The monomer–dimer gas on a two-dimensional net with coordination 5, 6 and 7

The infinite net has sites A, B and C in each cell (r₁,r₂). The bonds are A–B, A–B(0,−1), A–B(0,1), A–C, A–C(0,−1), B–B(0,1), B–C(−1,−1), B–C(−1,1), C–C(0,1) and their translates, where a bare letter means cell 0. Dimers cover bonds, no two sharing a site, with activity z = 2. Bound the pressure p = lim (ln Z)/N per site.

Bounds are rounded outwards (lower ones down, upper ones up). Gaps and percentages come from the printed numbers.

By Heilmann–Lieb the matching polynomial's roots are real, with squares x ≤ 4(7 − 1) = 24. So p is the mean of g(x) = ½ ln(1 + 2x), whose derivatives alternate in sign. By Godsil, ⟨xᵏ⟩ counts closed walks of length 2k on the tree of self-avoiding paths.

From A, the paths of 1, 2, … steps number 5, 28, 136, 646, 2974, and the closed walks of 2, 4, … steps 5, 5² + 3×6 + 2×5 = 53, 5³ + 2×5×28 + 3×6² + 2×5² + 136 = 699, then 10201 and 157651.
From B, the paths of 1, 2, … steps number 7, 34, 162, 758, 3502, and the closed walks of 2, 4, … steps 7, 7² + 3×4 + 2×6 + 2×5 = 83, 7³ + 2×7×34 + 3×4² + 2×6² + 2×5² + 162 = 1151, then 17233 and 270045.
From C, the paths of 1, 2, … steps number 6, 30, 150, 708, 3242, and the closed walks of 2, 4, … steps 6, 6² + 2×4 + 2×6 + 2×5 = 66, 6³ + 2×6×30 + 2×4² + 2×6² + 2×5² + 150 = 880, then 12912 and 200312.
With three rings of 3 bonds per cell, the mean first departs from that on the tree of all non-reversing paths at k = 3: 916 − 6×3/3 = 910.

For k = 0, 1, …, the moments mₖ = ⟨xᵏ⟩ begin 1, 6, 202/3, 910, 40346/3, 209336, 10108642/3, 166552880/3. The means of (24 − x)xᵏ begin 18, 230/3, 706, 25174/3, 113432, 4963550/3.

A Gauss, Radau or Lobatto rule replaces the spectrum by a few weighted nodes with the same moments up to order K, fixing none, one or both ends of x's range as nodes. The others are the roots of a polynomial that is orthogonal under the weight which vanishes at those ends. The rule integrates a Hermite interpolant of g, whose remainder has one sign, so rules with a node at 0 give lower bounds and the others upper bounds.
K = 1: Lobatto gives (3/4) g(0) + (1/4) g(24), so p ≥ 0.486.
   Gauss gives g(6), so p ≤ 1.283.
K = 2: Radau gives (47/101) g(0) + (54/101) g(101/9), so p ≥ 0.843.
   Radau gives (486/533) g(115/27) + (47/533) g(24) ≈ 1.027 + 0.172, so p ≤ 1.199.
K = 3: Lobatto gives 0.4031 g(0) + 0.56286 g(1059/115) + 0.03403 g(24) ≈ 0 + 0.83477 + 0.06622, so p ≥ 0.900.
   Gauss, from the roots of 141x² − 2277x + 4168, gives 0.6738 g(2.105) + 0.3262 g(14.04) ≈ 0.556 + 0.550, so p ≤ 1.106.
K = 4: Radau, from the roots of 521x² − 10923x + 43562, gives 0.30083 g(0) + 0.47924 g(5.3568) + 0.21993 g(15.61) ≈ 0 + 0.5896 + 0.3819, so p ≥ 0.971.
   Radau, from the roots of 1921x² − 27258x + 40753, gives 0.6156 g(1.698) + 0.3711 g(12.49) + 0.01329 g(24) ≈ 0.4558 + 0.6044 + 0.0259, so p ≤ 1.087.
K = 5: Lobatto, from the roots of 326024x² − 6237387x + 21754163, gives 0.27494 g(0) + 0.46130 g(4.588) + 0.25873 g(14.54) + 0.0050287 g(24) ≈ 0 + 0.535 + 0.440 + 0.010, so p ≥ 0.985.
   Gauss, from the roots of 157256x³ − 4029963x² + 24986027x − 21668280, gives 0.4879 g(1.032) + 0.35123 g(8.0877) + 0.1609 g(16.51) ≈ 0.2732 + 0.4994 + 0.2837, so p ≤ 1.057.

Gaps are relative to the last row's midpoint, p ≈ 1.03, and K = 9 is skipped.
K | p ≥ | p ≤ | gap/p
6 | 1.006 | 1.050 | 4.3%
7 | 1.010 | 1.039 | 2.8%
8 | 1.018 | 1.037 | 1.8%
10 | 1.0231 | 1.0308 | 0.75%
11 | 1.0238 | 1.0290 | 0.50%
These rules and 11 exact moments took 3 s. The Mayer series begins 6 − 202/3 + 3640/3 − 80692/3 ≈ −25745, with growing terms. Over a range of z, K = 8 gives:
z | p ≥ | p ≤
1/2 | 0.56018 | 0.56117
1 | 0.7755 | 0.7808
2 | 1.018 | 1.037
4 | 1.279 | 1.323
8 | 1.552 | 1.633
20 | 1.921 | 2.066

The covered share of the sites is ρ = ⟨zx/(1 + zx)⟩. Its derivatives in x alternate too, and the rules without the top node are Padé approximants. These are the first few.
ρ ≤ 6z/(1 + 6z) ≤ 0.9231
ρ ≥ 54z/(9 + 101z) ≥ 0.5118
ρ ≤ (846z + 4168z²)/(141 + 2277z + 4168z²) ≤ 0.8595
ρ ≥ (9378z + 91372z²)/(1563 + 32769z + 130686z²) ≥ 0.6514
ρ ≤ (2830608z + 40773622z² + 65004840z³)/(471768 + 12089889z + 74958081z² + 65004840z³) ≤ 0.8157
K = 11 gives 0.746 ≤ ρ ≤ 0.767. The Bethe approximation, which ignores rings, gives p ≈ 1.0292, and that lies 0.019% of p above the upper bound.